A moment bootstrap for the t–J–V model on the diamond chain at n = 1/3

Spin-½ electrons move on an infinite one-dimensional lattice with sites A, B and C in each cell, and the operators c are projected so that no site is doubly occupied. Each cell's bonds, with the far end's cell offset in brackets, are A–B, A–C, B–A(1), C–A(1). Coordination numbers are 4 for A, and 2 for B and C.

  H = Σ_bonds [−t T_ij + V n_i n_j + J(S_i·S_j − (1/4) n_i n_j)],

with T_ij = Σ_σ (c†_iσ c_jσ + h.c.), n_i = n_i↑ + n_i↓ and S_i the spin at i. Here t = 1, V = 3 and J = 1. There are n = 1/3 electrons per site, or 1 per cell, and e is the ground-state energy per site. Which families of operators raise the lower bound on e most?

Bounds on e are rounded outwards (lower ones down, upper ones up). Gaps and percentages come from the rounded bounds.

For any operators O_a, the matrix ⟨O_a† O_b⟩ is positive semidefinite. The expectation values (moments) of a ground state averaged over the symmetries of H obey this. So the least energy of all symmetric moments that do, and that have the given density, is a lower bound, which a sum of squares certifies. Sites are named by position, so B1 is site B of cell 1. The equations of motion
  [c↑(A1), H] = −[c↑(B0) + c↑(C0) + c↑(B1) + c↑(C1)] + 2.75 [n(B0) + n(C0) + n(B1) + n(C1)] c↑(A1) + 0.5([S(B0) + S(C0) + S(B1) + S(C1)]·σ c(A1))↑ + 0.5 n(A1) [c↑(B0) + c↑(C0) + c↑(B1) + c↑(C1)] − (S(A1)·σ [c(B0) + c(C0) + c(B1) + c(C1)])↑,
  [c↑(B0), H] = −[c↑(A0) + c↑(A1)] + 2.75 [n(A0) + n(A1)] c↑(B0) + 0.5([S(A0) + S(A1)]·σ c(B0))↑ + 0.5 n(B0) [c↑(A0) + c↑(A1)] − (S(B0)·σ [c(A0) + c(A1)])↑
suggest which O to try, with σ the Pauli matrices.

Positive density matrices on single bonds, kept throughout, give e ≥ −0.9429. At that optimum the amplitudes g = ⟨c†_i↑ c_j↑⟩ around site A have Σg² = 4 × 0.177² ≈ 0.125, within Pauli's limit ⟨n↑⟩(1 − ⟨n↑⟩) = 0.24998 × 0.75002 ≈ 0.187. Operators are taken from windows: those of radius 0 to 7, counted in bonds, around the sites A0 B0 hold 2, 6, 9, 12, 15, 18, 21 and 24 sites. Taking as O every c_i and c†_i in the largest window gives −0.8075. That optimum has Σg² = 4 × 0.1514² ≈ 0.092. The site is empty, spin up or spin down with probabilities 0.525, 0.2375 and 0.2375, and Cauchy–Schwarz limits Σg² to 0.525 × 0.2375 ≈ 0.125. With windows of radius 0, 1, 2, 3, 5 and 7 this bound is −0.9429, −0.8647, −0.8340, −0.8183, −0.8103 and −0.8075.

Upper bounds come from trial states. Uncorrelated sites, filled at random, have energy 11/27. A Fermi sea with one fixed spin direction on each site in a quadrupled cell (a net spin of 0.17 per site, densities that differ by up to 0.83 on equivalent sites) gives e ≤ −0.3765. Matrix-product states of bond dimension 16, 40 and 100 give e ≤ −0.5092, −0.5108 and −0.5110. A gap is the distance from a lower bound to −0.5110, relative to the energy 11/27 + 0.5110 ≈ 0.9184 gained over the uncorrelated sites.

Each round now tries every remaining family and keeps the best. One-site operators fill the window of radius 5, and the others that of radius 4, which has 18 bonds. Here a pair i, j is a bond; a triple i, j, k is any three connected sites; l is two bonds from i; ñ_i = n_i − 2/3. Adjoints and all spin components are included. The 5-site ρ is the density matrix of the sites A0 B0 C0 A1 B1. A ground state also has ⟨[H, O]⟩ = 0, which is tried for number-conserving O of low degree whose equation needs no new moments. Trials above a size limit were skipped. Each entry is the rise of the rounded lower bound, in percent of the distance 0.2965 from −0.8075 to the upper bound, and 0 stands for anything under 0.05.
family | new moments at first | round 1 | round 2 | round 3 | round 4
{n_i, S_i, c†_i c_j} | 189 | 51.6 | 14.5 | 1.8 | not tried
c_i c_j | 50 | 22.5 | 0 | 0 | not tried
ñ_i c_j | 147 | 35.7 | 10.4 | 2.3 | kept
S_i c_j | 220 | 53.4 | 7.0 | not tried | not tried
S_i S_j | 70 | 0 | 0 | 0 | not tried
ñ_i ñ_j c_k | 756 | 0.3 | 18.0 | kept | kept
c_i c_j c_k | 420 | 0 | 0 | 0 | not tried
c_i c_l | 101 | 0 | 0.2 | 0 | not tried
S_i c_l | 380 | 10.6 | 4.9 | not tried | not tried
S_i S_l | 129 | 0 | 0 | 0 | not tried
5-site ρ | 523 | 65.7 | kept | kept | kept
⟨[H, O]⟩ = 0 | 0 | no equations | 6.0 | 0.3 | 0.5
Once 5-site ρ is in, the gain from ñ_i ñ_j c_k grows from 0.3% to 18.0%. Once 5-site ρ is in, the gain from ⟨[H, O]⟩ = 0 grows from 0% to 6.0%. Most of what S_i c_j offered in round 1 is also supplied by 5-site ρ. Most of what {n_i, S_i, c†_i c_j} offered in round 1 is also supplied by 5-site ρ.

In the ladder each row adds to those above it. The last columns are some uncertified means at one optimum. Sums and limits use their unrounded values.
added | moments | largest matrix | seconds for this solve alone | lower bound | gap | T_ij | S_i·S_j | n_i n_j | Σg² | its Cauchy–Schwarz limit
bonds only | 5 | 2 | <0.1 | −0.9429 | 47% | 0.707 | 0.000 | 0.000 | 0.125 | 0.125
c_i | 34 | 24 | <0.1 | −0.8075 | 32% | 0.606 | 0.000 | 0.000 | 0.092 | 0.125
5-site ρ | 557 | 30 | 0.6 | −0.6127 | 11% | 0.523 | −0.018 | 0.029 | 0.068 | 0.120
ñ_i ñ_j c_k | 1237 | 123 | 3 | −0.5593 | 5.3% | 0.499 | −0.020 | 0.036 | 0.062 | 0.123
ñ_i c_j | 1591 | 159 | 7 | −0.5526 | 4.5% | 0.502 | −0.022 | 0.040 | 0.063 | 0.124
⟨[H, O]⟩ = 0 | 1591 | 159 | 7 | −0.5512 | 4.4% | 0.500 | −0.022 | 0.039 | 0.062 | 0.124

From the bound −0.5512 after round 4, leaving out ñ_i ñ_j c_k costs 0.0273; 5-site ρ costs 0.0209; c_i costs 0.0168; ñ_i c_j costs 0.0072; ⟨[H, O]⟩ = 0 costs 0.0014.

The gap 0.0402 of the best bound splits among the terms of H by the difference of their uncertified means:
term | coefficient per site | mean in the bound | in the best trial state | part of the gap
T_ij | −4/3 | 0.49952 | 0.47820 | 0.028
S_i·S_j | 4/3 | −0.02220 | −0.02508 | −0.004
n_i n_j | 11/3 | 0.03939 | 0.04364 | 0.016

Result: −0.5512 ≤ e ≤ −0.5110, a gap of 4.4%. The best mean-field energy found, −0.3765, is too high by 0.1345 to 0.1747.